Bound states of a network with three attractive vertices and two leads

The wires are AB, AF, BC, BE, DF of length 1; AD, CD of length 2. Half-infinite leads start at B and E. A continuous ψ has the energy ∫ψ′² + Σαψ(vertex)², with α = −2 at C; α = −1 at E and F; α = 0 at A, B and D. Count the levels λ = −κ² below the continuum, and bound them.

Bounds on λ and κ are rounded outwards (lower ones down, upper ones up), and for the supersolution κ coth κℓ is rounded down and κ/sinh κℓ up. Percentages and factors come from the printed bounds, and are rounded up.

For given vertex values, named after the vertices, the least energy is approached with ψ linear on the wires and nearly constant on the leads:

5A²/2 + 3B² − C²/2 + 2D² + F² − 2AB − AD − 2AF − 2BC − 2BE − CD − 2DF
= −(1/2)(C + 2B + D)² + (F − A − D)² + (3/2)(A − 2B/3 − D)² + (13/3)(B − 3E/13)² − (3/13)E².

With two negative squares, there are exactly two negative levels. Only five squares appear, so there is also a bounded solution at exactly zero energy.

Cutting every wire at its midpoint lowers all levels, and forcing ψ = 0 at a vertex's neighbours raises the lowest. Either way, each attractive vertex is left at the centre of a star, whose κ solves one equation.

vertex | cut star | pinned star
C | κ[tanh(κ/2) + tanh(κ)] = 2, κ ≤ 1.362 | κ[coth(κ) + coth(2κ)] = 2, κ ≥ 0.742
E | κ[1 + tanh(κ/2)] = 1, κ ≤ 0.739 | unbound: Σ1/ℓ = 1 ≥ 1
F | κ[2 tanh(κ/2)] = 1, κ ≤ 1.044 | unbound: Σ1/ℓ = 2 ≥ 1

So −1.86 ≤ λ₁ ≤ −0.550.

For given vertex values, the least energy plus κ²∫ψ² is a quadratic form. Its matrix Q has the diagonal α + κ×(leads) + Σκ coth κℓ and the off-diagonals −κ/sinh κℓ. At κ = 0.93, (κ coth κℓ, κ/sinh κℓ) is (1.272, 0.870) for ℓ = 1; (0.976, 0.297) for ℓ = 2. Rounded down and applied to (12, 27, 114, 16, 20, 16), Q gives

A: 3.520×12 − 0.870×(27 + 16) − 0.297×16 = 0.078
B: 4.746×27 − 0.870×(12 + 114 + 20) = 1.122
C: 0.248×114 − 0.870×27 − 0.297×16 = 0.03
D: 3.224×16 − 0.297×(12 + 114) − 0.870×16 = 0.242
E: 1.202×20 − 0.870×27 = 0.55
F: 1.544×16 − 0.870×(12 + 16) = 0.344

Such a positive vector with no negative row (a supersolution) makes Q positive semidefinite, so λ₁ ≥ −0.8649. In general Q has one negative pivot for each level below −κ². Take the pivots from A to F.

At κ = 0.927 they are 3.52, 4.53, 0.078, 1.94, 0.429, 0.016, and at 0.926 the negative one is F's −0.095, so −0.8594 ≤ λ₁ ≤ −0.8574.
At κ = 0.198 they are 2.55, 2.85, −0.807, 2.34, 0.00074, 0.045, and at 0.197 the negative ones are C's −0.81 and E's −0.00054, so −0.03921 ≤ λ₂ ≤ −0.03880.

Against those upper bounds, κ² of the deepest cut stars overstates the binding energies by at most a factor of 2.2 and a factor of 29, and the supersolution, with κ set just above the numerical ground state's, overstates the first by at most 0.88%.